Building the Kantorovich potential of five electrons on 9 sites of a square lattice

A finite lattice model has five electrons, at most one per site. The sites are A (0,0), B (0,1), C (0,2), D (1,2), E (2,2), F (0,3), G (1,3), H (0,4), J (1,4):

  A
  B
  C D E
  F G
  H J

The Coulomb pair energy 120/r is rounded to w = 120, 85, 60, 54, 42, 40, 38, 30, 29 at squared distances r² = 1, 2, 4, 5, 8, 9, 10, 16, 17. The mean occupations are ρ = A 0.95, B 0.85, C 0.6, D 0.6, E 0.55, F 0.45, G 0.4, H 0.3, J 0.3. A plan is a mixture of configurations (lists of occupied sites) with these means, and V is the least mean repulsion of any plan. No quantum state with these occupations has less.

The pair energies are
    B   C   D   E   F   G   H   J
A 120  60  54  42  40  38  30  29
B     120  85  54  60  54  40  38
C         120  60 120  85  60  54
D             120  85 120  54  60
E                  54  85  42  54
F                     120 120  85
G                          85 120
H                             120

Given any potential u on the sites, call a configuration's repulsion minus its sum of u its net energy. If c is the lowest of the 126 net energies, averaging gives V ≥ c + Σ u_i ρ_i. Start from the Hartree potential Σ_{j≠i} w_ij ρ_j, rounded: u = A 244, B 339, C 386, D 382, E 281, F 351, G 367, H 278, J 280. The lowest is ACEGH, with c = 587 − 244 − 386 − 281 − 367 − 278 = −969, so V ≥ −969 + 1607.45 = 638.45.

If every lowest configuration has at most k electrons in a set S, but ρ(S) > k, raising u on S by δ gains δ(ρ(S) − k), until a fuller configuration ties. Each step scans many sets for an S with a large gain. It lists the configurations that are lowest, then one that ties with them soonest and its present net energy.
1. S = ABDE has ρ = 2.95 but gets 2 from ACEGH. ABDFJ has 3 there, at 656 − 244 − 339 − 382 − 351 − 280 = −940, so δ = 29. Now u = (273, 368, 386, 411, 310, 351, 367, 278, 280), c = −1027, V ≥ 666.
2. S = ABC has ρ = 2.4 but gets 2 from ABDFJ, ACEGH. ABCEH has 3 there, at 628 − 273 − 368 − 386 − 310 − 278 = −987, so δ = 40. Now u = (313, 408, 426, 411, 310, 351, 367, 278, 280), c = −1107, V ≥ 682.
3. S = CDEF has ρ = 2.2 but gets 2 from ABCEH, ABDFJ, ACEGH. ACDEH has 3 there, at 642 − 313 − 426 − 411 − 310 − 278 = −1096, so δ = 11. Now u = (313, 408, 437, 422, 321, 362, 367, 278, 280), c = −1129, V ≥ 684.2.
4. S = ABCDFGH has ρ = 4.15 but gets 4 from ABCEH, ABDFJ, ACDEH, ACEGH. ABCDH has 5 there, at 743 − 313 − 408 − 437 − 422 − 278 = −1115, so δ = 14. Now u = (327, 422, 451, 436, 321, 376, 381, 292, 280), c = −1185, V ≥ 686.3.
5. S = CF has ρ = 1.05 but gets 1 from ABCDH, ABCEH, ABDFJ, ACDEH, ACEGH. ABCEF has 2 there, at 730 − 327 − 422 − 451 − 321 − 376 = −1167, so δ = 18. Now u = (327, 422, 469, 436, 321, 394, 381, 292, 280), c = −1203, V ≥ 687.2.
6. S = ABDEFGH has ρ = 4.1 but gets 4 from ABCDH, ABCEF, ABCEH, ABDFJ, ACDEH, ACEGH. ABDEF has 5 there, at 714 − 327 − 422 − 436 − 321 − 394 = −1186, so δ = 17. Now u = (344, 439, 469, 453, 338, 411, 398, 309, 280), c = −1271, V ≥ 688.9.
7. S = BCDEGJ has ρ = 3.3 but gets 3 from ABCDH, ABCEF, ABCEH, ABDEF, ABDFJ, ACDEH, ACEGH. ABCEG has 4 there, at 718 − 344 − 439 − 469 − 338 − 398 = −1270, so δ = 1. Now u = (344, 440, 470, 454, 339, 411, 399, 309, 281), c = −1274, V ≥ 689.2.
8. S = CDFG has ρ = 2.05 but gets at most 2 from ABCDH, ABCEF, ABCEG, ABCEH, ABDEF, ABDFJ, ACDEH, ACEGH. ABDFG has 3 there, at 776 − 344 − 440 − 454 − 411 − 399 = −1272, so δ = 2. Now u = (344, 440, 472, 456, 339, 413, 401, 309, 281), c = −1278, V ≥ 689.3.
9. S = BCDEFGHJ has ρ = 4.05 but gets 4 from ABCDH, ABCEF, ABCEG, ABDEF, ABDFG, ABDFJ, ACDEH, ACEGH. BCEGH has 5 there, at 685 − 440 − 472 − 339 − 401 − 309 = −1276, so δ = 2. Now u = (344, 442, 474, 458, 341, 415, 403, 311, 283), c = −1286, V ≥ 689.4.

The lowest configurations can now be mixed into ρ, and such a plan attains the bound:
probability | configuration | repulsion | sum of u
0.3 | ABDFJ | 120 + 54 + 40 + 29 + 85 + 60 + 38 + 85 + 60 + 85 = 656 | 1942
0.25 | ABCEG | 120 + 60 + 42 + 38 + 120 + 54 + 54 + 60 + 85 + 85 = 718 | 2004
0.1 | ABCDH | 120 + 60 + 54 + 30 + 120 + 85 + 40 + 120 + 60 + 54 = 743 | 2029
0.1 | ACDEH | 60 + 54 + 42 + 30 + 120 + 60 + 60 + 120 + 54 + 42 = 642 | 1928
0.05 | ABCEF | 120 + 60 + 42 + 40 + 120 + 54 + 60 + 60 + 120 + 54 = 730 | 2016
0.05 | ABDEF | 120 + 54 + 42 + 40 + 85 + 54 + 60 + 120 + 85 + 54 = 714 | 2000
0.05 | ABDFG | 120 + 54 + 40 + 38 + 85 + 60 + 54 + 85 + 120 + 120 = 776 | 2062
0.05 | ACEGH | 60 + 42 + 38 + 30 + 60 + 85 + 60 + 85 + 42 + 85 = 587 | 1873
0.05 | BCEGH | 120 + 54 + 54 + 40 + 60 + 85 + 60 + 85 + 42 + 85 = 685 | 1971
Hence V = 0.3·656 + 0.25·718 + 0.1·743 + 0.1·642 + 0.05·730 + 0.05·714 + 0.05·776 + 0.05·587 + 0.05·685 = 689.4, which is 114.55 below the mean field, Σ_{i<j} w_ij ρ_i ρ_j ≈ 803.95. Relative to that 114.55, the gap was 44% initially, 6.5% after step 2, 1.9% after step 5, 0.17% after step 7 and 0.087% after step 8.

A state with this density exceeds V by its mean net energy above c. The next configurations are ABCEH (2 above), ACDGH (2 above), ABCGH (4 above), ABDFH (4 above), ABDGH (8 above) and ABEFG (8 above). So any state with this density, quantum or classical, whose repulsion is at most 689.6 has at least 90% of its probability on the nine lowest ones.